Klein–Gordon levels of a spinless particle in the Hulthén potential, from both sides

In the continuum in three dimensions (ħ = c = 1, unit mass), (E − V)²ψ = (1 − ∇²)ψ with V = −0.012/(e^(0.01r) − 1). The less singular solution is taken at r = 0. Bound the lowest positive E for ℓ = 1, ℓ = 2 and ℓ = 3. Errors are relative to the binding energy 1 − E.

Bounds are rounded outwards (lower ones down, upper ones up). Errors come from the printed numbers; those marked "under" are worst cases, rounded up.

In each sector, and for any φ(r), completing a square gives 1 − ∇² ≥ M = 1 + φ′ + (2ℓ + 2)φ/r − φ². A solution needs (E − V)² ≥ M somewhere, and V ≤ 0, so E ≥ inf L with L = V + √M. From above, a trial energy E < 1 is at or above the level once ⟨(E − V)²⟩ ≥ 1 + ⟨p²⟩ in some state, so any reduced radial function u gives E ≤ ⟨V⟩ + √(1 + ⟨p²⟩ − ⟨V²⟩ + ⟨V⟩²). From a simple start, and with coefficients from convex optimization, each step adds the term that does best and can be rounded and proved in interval arithmetic, with near ties going to the shorter formula. A few of the others, picked by rank, are compared with it, using unrounded and uncertified optima. The tables give L at a few radii, the lower bound's error, and the time to round and prove it. Errors are measured from the middle of a validated node count's interval.

Take ℓ = 1. As V ≥ −1.2/r, N = ½ + √(2.25 − 1.44) ≈ 1.40000 gives E ≥ N/√(N² + 1.44) ≥ 0.7592 (2.6%).
1. With φ = 0.61/r + 0.645, M = 1.4579/r² + 1.7931/r + 0.583975 and L ≥ 0.7639, tightest at r ≈ 1.4.
2. Adding r/(10 + r) removes 84% of the error. That gain would be 96% as large with e^(−0.1r) and 54% with e^(−r). With φ = 0.6/r + 0.652 − 0.008r/(10 + r), M = 1.44/r² + 1.8256/r + 0.574896 − 0.0304/(10 + r) + 0.010432r/(10 + r) + 0.008r/(10 + r)² − 0.000064r²/(10 + r)² and L ≥ 0.76502, tightest at r ≈ 2.0 and ∞.
3. Adding r/(100 + r²) removes 96% of the error. That gain would be 99.8% as large with r e^(−0.1r) and 53% with 1/√r. With φ = 0.6/r + 0.65092 − 0.0072r/(10 + r) + 0.0535r/(100 + r²), φ′ + 4φ/r = 1.8/r² + 2.60368/r − 0.0144(25 + 2r)/(10 + r)² + 0.0535(500 + 3r²)/(100 + r²)² and L ≥ 0.7652227, tightest at r ≈ 1.4 and 4.6.
A node count gives 0.76523065 < E < 0.76523067.
step | L(0.4) | L(1.2) | L(2.3) | L(4.1) | L(7) | error | time
1 | 0.7714 | 0.7640 | 0.7645 | 0.7659 | 0.7672 | 0.57% | 70 ms
2 | 0.76584 | 0.76517 | 0.76504 | 0.76535 | 0.76605 | 0.090% | 0.1 s
3 | 0.7652844 | 0.7652242 | 0.7652279 | 0.7652241 | 0.7652750 | 0.0034% | 0.3 s
u = r² e^(−0.89r) has ⟨p²⟩ = 0.7921, ⟨V⟩ ≈ −0.52803 and ⟨V²⟩ ≈ 0.37386, so the root is about 1.30271 and E ≤ 0.7747 (4.0%). u = r^1.4 e^(−0.651r) has ⟨p²⟩ ≈ 0.9081450000, ⟨V⟩ ≈ −0.5520291851 and ⟨V²⟩ ≈ 0.4777076504, so the root is about 1.3172598722 and E ≤ 0.765230688 (under 0.00002%). The Schrödinger level, near 0.8260 with its rest mass, is too high by about 26%.

Take ℓ = 2. As V ≥ −1.2/r, N = ½ + √(6.25 − 1.44) ≈ 2.69317 gives E ≥ N/√(N² + 1.44) ≥ 0.9134 (7.4%).
1. With φ = 0.38/r + 0.395, M = 1.7556/r² + 2.0698/r + 0.843975 and L ≥ 0.91839, tightest at r ≈ 5.3.
2. Adding r e^(−0.1r) removes 93% of the error. That gain would be 98% as large with r/(100 + r²). With φ = 0.333/r + 0.3936 + 0.00275r e^(−0.1r), M = 1.554111/r² + 2.0994624/r + 0.84507904 + 0.0174185e^(−0.1r) − 0.0024398r e^(−0.1r) − 0.0000075625r²e^(−0.2r) and L ≥ 0.919281, tightest at r ≈ 3.9, 9.0 and ∞.
3. Adding r e^(−0.5r) removes 47% of the error. That gain would be 89% as large with r/√(25 + r²). With φ = 0.318/r + 0.3935 + 0.00304r e^(−0.1r) + 0.00443r e^(−0.5r), φ′ + 6φ/r = 1.59/r² + 2.361/r + 0.000304(70 − r)e^(−0.1r) + 0.002215(14 − r)e^(−0.5r) and L ≥ 0.919315, tightest at r ≈ 2.6 and 7.8.
A node count gives 0.919352676 < E < 0.919352678.
step | L(2) | L(4.5) | L(7.2) | L(11) | L(20) | error | time
1 | 0.92840 | 0.91854 | 0.91876 | 0.91986 | 0.92143 | 1.2% | 70 ms
2 | 0.92044 | 0.919295 | 0.919301 | 0.919319 | 0.920293 | 0.089% | 0.2 s
3 | 0.919346 | 0.919324 | 0.919316 | 0.919367 | 0.920308 | 0.047% | 0.3 s
u = r³ e^(−0.45r) has ⟨p²⟩ = 81/400 = 0.2025, ⟨V⟩ ≈ −0.174078 and ⟨V²⟩ ≈ 0.036779, so the root is about 1.093629 and E ≤ 0.91956 (0.26%). u = r^2.7 e^(−0.408r) has ⟨p²⟩ ≈ 0.2059781818, ⟨V⟩ ≈ −0.1754117525 and ⟨V²⟩ ≈ 0.0382379723, so the root is about 1.0947645831 and E ≤ 0.91935284 (0.00020%).

Take ℓ = 3. As V ≥ −1.2/r, N = ½ + √(12.25 − 1.44) ≈ 3.78786 gives E ≥ N/√(N² + 1.44) ≥ 0.9533 (14%).
1. With φ = 0.4/r + 0.285, M = 2.64/r² + 2.052/r + 0.918775 and L ≥ 0.95844, tightest at r ≈ 10.
2. Adding r e^(−0.05r) removes 95% of the error. That gain would be 99% as large with r/(400 + r²). With φ = 0.284/r + 0.2829 + 0.001955r e^(−0.05r), M = 1.907344/r² + 2.1025128/r + 0.91996759 + 0.01648456e^(−0.05r) − 0.001203889r e^(−0.05r) − 0.000003822025r²e^(−0.1r) and L ≥ 0.959126, tightest at r ≈ 8.2 and 17.
3. Adding r/√(100 + r²) removes 47% of the error. That gain would be 89% as large with e^(−0.5r). With φ = 0.213/r + 0.3024 + 0.00213r e^(−0.05r) − 0.0195r/√(100 + r²), φ′ + 8φ/r = 1.491/r² + 2.4192/r + 0.0001065(180 − r)e^(−0.05r) − 0.078(225 + 2r²)/(100 + r²)^(3/2) and L ≥ 0.959144, tightest at r ≈ 7.9 and 16.
A node count gives 0.959164591 < E < 0.959164592.
step | L(5) | L(9.2) | L(14) | L(19) | L(30) | error | time
1 | 0.96377 | 0.95853 | 0.95881 | 0.95955 | 0.96074 | 1.8% | 60 ms
2 | 0.959623 | 0.959135 | 0.959140 | 0.959133 | 0.959491 | 0.095% | 0.1 s
3 | 0.959229 | 0.959150 | 0.959150 | 0.959155 | 0.959523 | 0.050% | 0.3 s
u = r⁴ e^(−0.32r) has ⟨p²⟩ = 64/625 = 0.1024, ⟨V⟩ ≈ −0.0901406 and ⟨V²⟩ ≈ 0.0094389, so the root is about 1.0493267 and E ≤ 0.959187 (0.055%). u = r^3.78 e^(−0.301r) has ⟨p²⟩ ≈ 0.1015008299, ⟨V⟩ ≈ −0.0896976823 and ⟨V²⟩ ≈ 0.0094344056, so the root is about 1.0488622877 and E ≤ 0.959164606 (0.000036%).

Without the node counts, the best bounds above put the steps from one of these levels to the next between 0.154084 and 0.154131, and between 0.039791 and 0.039850.